Two-sided bounds on the ionization energies of CCCO

CCCO is linear, in the order C–C′–C″–O along z. It has C–C′ = 1.28 Å, C′–C″ = 1.30 Å and C″–O = 1.15 Å. Ĥ is the Coulomb Hamiltonian of 10 electrons (16 more are frozen) in 9 orbitals: 1π⁴ 9σ² 2π⁴ of Hartree–Fock (RHF) in cc-pVDZ, and the span of their 4 most occupied MP2 natural virtuals. Its rounded integrals define a finite-basis problem, not the continuum one. Energies are in eV, with totals counted from E(RHF) = −188.343 Eh. The Fock levels are 1π −18.67 (61% on O), 9σ −13.19 (94% on C), 2π −11.81 (57% on C′), 3π 2.63 (53% on C) and 4π 11.88 (38% on C′). Percentages are uncertified weights of orbitals on atoms and, below, of vectors in excitations i → a of the RHF determinant (only the largest are listed).

ψ is the lowest of 1500 ¹A₁ states (in C₂v). Bound the vertical ionization energies I₁ ≤ I₂ ≤ …, counted within each symmetry, to ²B₂ and ²A₁ states of CCCO⁺ in the same orbitals, with trial spaces of up to n + 1 holes and n particles (1h, 2h1p, …) and sharp floors under higher levels. Bounds are rounded outwards. Widths are taken from the printed bounds; other table entries, intermediate steps and diagnostics use unrounded values.

As exceptions, the intervals for I + ε and comparisons between bounds come from the printed numbers. In the tables, the Ritz value θ₁ is an upper bound, and so is rounded up.

A converged Temple bound fixes ψ's energy at −3.6015. Counted from there, Ritz values θ_j are upper bounds on I_j. Let W be the Gram matrix of their residuals, with W₁₁ = σ₁². Let β_m be level m + 1, rounded down after an untimed diagonalization and proved by a Cholesky factorization, so that I_(m+1) ≥ β_m. If θ_m < β_m, the eigenvalues of the m×m matrix θ_j δ_jk − W_jk/√((β_m − θ_j)(β_m − θ_k)) are lower bounds on I₁ to I_m (Lehmann; Temple for m = 1).

²B₂ has 2352 states, beginning with 87% 2π hole, 70% 1π hole, 80% 2π² → 3π and 81% 2π² → 3π, and β₁ = 16.56, β₂ = 17.39 and β₃ = 17.93. The bare 2π hole has θ = 11.808 + 3.602, and 21% of its variance is from 2h1p terms; its largest part is 20% 1π² 2π → 3π 4π. At 4h3p, θ₁ = 11.857, θ₂ = 16.665, W₁₁ = 8.066, W₂₂ = 5.331 and |W₁₂| = 1.223. Temple gives I₁ ≥ 11.857 − 8.066/(16.56 − 11.857) ≈ 10.14. For m = 2 the diagonal is 11.857 − 8.066/5.533 = 10.40 and 16.665 − 5.331/0.725 = 9.31, and the coupling 1.223/√(5.533×0.725) = 0.611, so I₁ ≥ 9.03 and I₂ ≥ 10.67.
space | size | ms | θ₁ | σ₁ | I₁ ≥ (m = 1) | I₁ ≥ (m = 2) | I₁ ≥ (m = 3) | I₂ without β₁
1h | 2 | 12 | 15.41 | 10.9 | −87.42 | – | – | ≤ 22.28
2h1p | 36 | 17 | 14.39 | 9.51 | −27.25 | – | – | ≤ 18.80
3h2p | 240 | 22 | 12.04 | 3.92 | 8.63 | −101 | – | [9.18, 17.20]
4h3p | 794 | 91 | 11.86 | 2.84 | 10.14 | 9.03 | −2.16 | [10.67, 16.67]
5h4p | 1558 | 640 | 11.74 | 0.848 | 11.58 | 11.60 | 11.59 | [15.49, 16.58]
6h5p | 2112 | 1700 | 11.728 | 0.451 | 11.685 | 11.691 | 11.694 | [16.500, 16.564]
At 6h5p, m = 3 is 1.3 times as tight as Temple. At 3h2p, m = 2 is 33 times looser than Temple.

²A₁ has 2068 states, beginning with 72% 9σ hole, 80% 9σ 2π → 3π, 70% 9σ 2π → 3π and 77% 9σ 2π → 3π, and β₁ = 16.60, β₂ = 16.68 and β₃ = 17.49. The bare 9σ hole has θ = 13.189 + 3.602, and 23% of its variance is from 2h1p terms; its largest part is 23% 9σ 2π → 3π. At 3h2p, Temple gives I₁ ≥ 11.383 − 5.447²/(16.60 − 11.383) ≈ 5.69.
space | size | ms | θ₁ | σ₁ | I₁ ≥ (m = 1) | I₁ ≥ (m = 2) | I₁ ≥ (m = 3)
1h | 1 | 8 | 16.79 | 12.4 | – | – | –
2h1p | 17 | 20 | 14.20 | 11.2 | −37.69 | – | –
3h2p | 165 | 21 | 11.39 | 5.45 | 5.69 | – | –
4h3p | 661 | 93 | 10.97 | 3.64 | 8.61 | – | −1.91
5h4p | 1407 | 660 | 10.75 | 1.34 | 10.44 | −66.16 | 10.20
6h5p | 1903 | 1900 | 10.733 | 0.718 | 10.644 | 10.645 | 10.656
At 5h4p, m = 2 is 250 times looser than Temple.

The best bounds, including those from β, compare with Koopmans' theorem (ε is the Fock level, as rounded) as follows, for the distinct tabulated levels enclosed to within 2 eV:
state | largest part | I | width/I | Koopmans' −ε | I + ε
1 ²A₁ | 72% 9σ hole | [10.656, 10.733] | 0.72% | 13.19 | [−2.534, −2.457]
1 ²B₂ | 87% 2π hole | [11.694, 11.728] | 0.29% | 11.81 | [−0.116, −0.082]
2 ²B₂ | 70% 1π hole | [16.56, 16.564] | 0.024% | 18.67 | [−2.110, −2.106]

So 1 ²A₁ lies at least 0.961 eV below 1 ²B₂, against Koopmans' order.